Bounding H² instead of H: five Pauli strings on four qubits

Each site has a spin ½ with Pauli matrices X, Y, Z, and a string is a product of these. Enclose the lowest eigenvalue E₀ of
  (a) H = 3Z₁ − 2Z₁Z₃ + X₁X₄ + 2X₂X₃ + Z₁Z₂Y₄
  (b) H = −2Z₁ + 2Z₁Z₃ + X₁X₄ − X₂X₃ + 2Z₁Z₂Y₄
  (c) H = Z₁ + 3Z₁Z₃ − 4X₁X₄ + 4X₂X₃ − 2Z₁Z₂Y₄

Bounds, including intermediate ones, are rounded outwards (lower ones down, upper ones up). Percentages come from the rounded numbers as printed.

(a) A sum Σ aP of mutually anticommuting strings squares to Σ a², so it is at least −√(Σ a²). Splitting the terms into such groups,
  3Z₁ + X₁X₄ ≥ −√(9 + 1) = −√10
  2X₂X₃ − 2Z₁Z₃ ≥ −√(4 + 4) = −2√2
  Z₁Z₂Y₄ ≥ −1
and E₀ ≥ −1 − 2√2 − √10 ≥ −6.9908.

In H², only commuting pairs leave cross terms:
  2(3Z₁)(−2Z₁Z₃) = −12Z₃
  2(3Z₁)(2X₂X₃) = 12Z₁X₂X₃
  2(3Z₁)(Z₁Z₂Y₄) = 6Z₂Y₄
  2(−2Z₁Z₃)(Z₁Z₂Y₄) = −4Z₂Z₃Y₄
  2(X₁X₄)(2X₂X₃) = 4X₁X₂X₃X₄
  2(X₁X₄)(Z₁Z₂Y₄) = 2Y₁Z₂Z₄
So H² = 19 − 12Z₃ + 12Z₁X₂X₃ + 6Z₂Y₄ − 4Z₂Z₃Y₄ + 4X₁X₂X₃X₄ + 2Y₁Z₂Z₄.

Grouping again,
  12Z₁X₂X₃ − 12Z₃ + 4X₁X₂X₃X₄ ≤ √(144 + 144 + 16) = 4√19
  2Y₁Z₂Z₄ + 6Z₂Y₄ ≤ √(4 + 36) = 2√10
  −4Z₂Z₃Y₄ ≤ 4
Thus H² ≤ 23 + 2√10 + 4√19 and E₀ ≥ −6.8382.

Squaring once more helps. B = H² − 19 has B² = 360 − 144Z₂Z₃Y₄ + 96Z₂Y₄ − 48Y₁Z₂Z₃Z₄ + 96Z₁Y₂Y₃Y₄ − 48Z₃, where
  −48Y₁Z₂Z₃Z₄ − 144Z₂Z₃Y₄ ≤ √(2304 + 20736) = 48√10
  96Z₂Y₄ + 96Z₁Y₂Y₃Y₄ ≤ √(9216 + 9216) = 96√2
  −48Z₃ ≤ 48
so B ≤ 26.3734 and E₀ ≥ −6.7360.

For an upper bound, take these blocks side by side (unnormalized, with Z = 1 on ↑):
  |↑↑⟩ − i|↑↓⟩ + 7i|↓↑⟩ − 7|↓↓⟩ on sites 1 and 4, with ⟨Z₁⟩ = −24/25, ⟨X₁X₄⟩ = −7/25, ⟨Z₁Y₄⟩ = −1
  3|↑↓⟩ − |↓↑⟩ on sites 2 and 3, with ⟨Z₂⟩ = 4/5, ⟨Z₃⟩ = −4/5, ⟨X₂X₃⟩ = −3/5
A term's mean is the product of its parts' means in the blocks. This gives ⟨H⟩ = 3·(−24/25) − 2·(−24/25)·(−4/5) − 7/25 + 2·(−3/5) + (−1)·(4/5) = −6.696.

Hence −6.7360 ≤ E₀ ≤ −6.696, a gap of 0.60% of the trial energy's depth below the spectrum's mean (at 0). Numerically (uncertified) E₀ ≈ −6.7174, so the upper bound has 54% of the slack.

(b) Grouping the terms,
  −X₂X₃ + 2Z₁Z₂Y₄ ≥ −√(1 + 4) = −√5
  2Z₁Z₃ + X₁X₄ ≥ −√(4 + 1) = −√5
  −2Z₁ ≥ −2
and E₀ ≥ −2 − 2√5 ≥ −6.4722.

The cross terms are
  2(−2Z₁)(2Z₁Z₃) = −8Z₃
  2(−2Z₁)(−X₂X₃) = 4Z₁X₂X₃
  2(−2Z₁)(2Z₁Z₂Y₄) = −8Z₂Y₄
  2(2Z₁Z₃)(2Z₁Z₂Y₄) = 8Z₂Z₃Y₄
  2(X₁X₄)(−X₂X₃) = −2X₁X₂X₃X₄
  2(X₁X₄)(2Z₁Z₂Y₄) = 4Y₁Z₂Z₄
So H² = 14 − 8Z₃ + 4Z₁X₂X₃ − 8Z₂Y₄ + 8Z₂Z₃Y₄ − 2X₁X₂X₃X₄ + 4Y₁Z₂Z₄.

Grouping again,
  4Z₁X₂X₃ − 8Z₃ ≤ √(16 + 64) = 4√5
  −2X₁X₂X₃X₄ + 4Y₁Z₂Z₄ + 8Z₂Z₃Y₄ ≤ √(4 + 16 + 64) = 2√21
  −8Z₂Y₄ ≤ 8
Thus H² ≤ 22 + 4√5 + 2√21 and E₀ ≥ −6.3333.

Squaring once more helps. B = H² − 14 has B² = 228 + 128Z₂Z₃Y₄ − 128Z₂Y₄ − 64Y₁Z₂Z₃Z₄ − 64Z₁Y₂Y₃Y₄ − 128Z₃, where
  −64Y₁Z₂Z₃Z₄ + 128Z₂Z₃Y₄ ≤ √(4096 + 16384) = 64√5
  −128Z₂Y₄ − 64Z₁Y₂Y₃Y₄ ≤ √(16384 + 4096) = 64√5
  −128Z₃ ≤ 128
so B ≤ 25.342 and E₀ ≥ −6.2724.

For an upper bound, take these blocks side by side:
  7|↑↑⟩ − 7i|↑↓⟩ + i|↓↑⟩ − |↓↓⟩ on sites 1 and 4, with ⟨Z₁⟩ = 24/25, ⟨X₁X₄⟩ = −7/25, ⟨Z₁Y₄⟩ = −1
  7|↑↓⟩ + |↓↑⟩ on sites 2 and 3, with ⟨Z₂⟩ = 24/25, ⟨Z₃⟩ = −24/25, ⟨X₂X₃⟩ = 7/25
This gives ⟨H⟩ = −2·(24/25) + 2·(24/25)·(−24/25) − 7/25 − 7/25 + 2·(−1)·(24/25) = −6.2432.

Hence −6.2724 ≤ E₀ ≤ −6.2432, a gap of 0.47% of the trial energy's depth below the spectrum's mean (at 0). Numerically E₀ ≈ −6.2498, so the lower bound has 77% of the slack.

(c) Grouping the terms,
  4X₂X₃ − 2Z₁Z₂Y₄ ≥ −√(16 + 4) = −2√5
  3Z₁Z₃ − 4X₁X₄ ≥ −√(9 + 16) = −5
  Z₁ ≥ −1
and E₀ ≥ −6 − 2√5 ≥ −10.4722.

The cross terms are
  2(Z₁)(3Z₁Z₃) = 6Z₃
  2(Z₁)(4X₂X₃) = 8Z₁X₂X₃
  2(Z₁)(−2Z₁Z₂Y₄) = −4Z₂Y₄
  2(3Z₁Z₃)(−2Z₁Z₂Y₄) = −12Z₂Z₃Y₄
  2(−4X₁X₄)(4X₂X₃) = −32X₁X₂X₃X₄
  2(−4X₁X₄)(−2Z₁Z₂Y₄) = 16Y₁Z₂Z₄
So H² = 46 + 6Z₃ + 8Z₁X₂X₃ − 4Z₂Y₄ − 12Z₂Z₃Y₄ − 32X₁X₂X₃X₄ + 16Y₁Z₂Z₄.

Grouping again,
  8Z₁X₂X₃ + 6Z₃ ≤ √(64 + 36) = 10
  −32X₁X₂X₃X₄ + 16Y₁Z₂Z₄ − 12Z₂Z₃Y₄ ≤ √(1024 + 256 + 144) = 4√89
  −4Z₂Y₄ ≤ 4
Thus H² ≤ 60 + 4√89 and E₀ ≥ −9.8862.

Squaring once more helps. B = H² − 46 has B² = 1540 − 48Z₂Z₃Y₄ − 144Z₂Y₄ + 192Y₁Z₂Z₃Z₄ + 192Z₁Y₂Y₃Y₄ + 96Z₃, where
  96Z₃ + 192Z₁Y₂Y₃Y₄ ≤ √(9216 + 36864) = 96√5
  192Y₁Z₂Z₃Z₄ − 144Z₂Y₄ ≤ √(36864 + 20736) = 240
  −48Z₂Z₃Y₄ ≤ 48
so B ≤ 45.1959 and E₀ ≥ −9.5497.

For an upper bound, take these blocks side by side:
  |↑↑⟩ + i|↑↓⟩ + 2i|↓↑⟩ + 2|↓↓⟩ on sites 1 and 4, with ⟨Z₁⟩ = −3/5, ⟨X₁X₄⟩ = 4/5, ⟨Z₁Y₄⟩ = 1
  5|↑↑⟩ − 2|↓↓⟩ on sites 2 and 3, with ⟨Z₂⟩ = ⟨Z₃⟩ = 21/29, ⟨X₂X₃⟩ = −20/29
This gives ⟨H⟩ = −3/5 + 3·(−3/5)·(21/29) − 4·(4/5) + 4·(−20/29) − 2·(21/29) = −270/29 ≤ −9.3103.

Hence −9.5497 ≤ E₀ ≤ −9.3103, a gap of 2.6% of the trial energy's depth below the spectrum's mean (at 0). Numerically E₀ ≈ −9.5231, so the upper bound has 89% of the slack.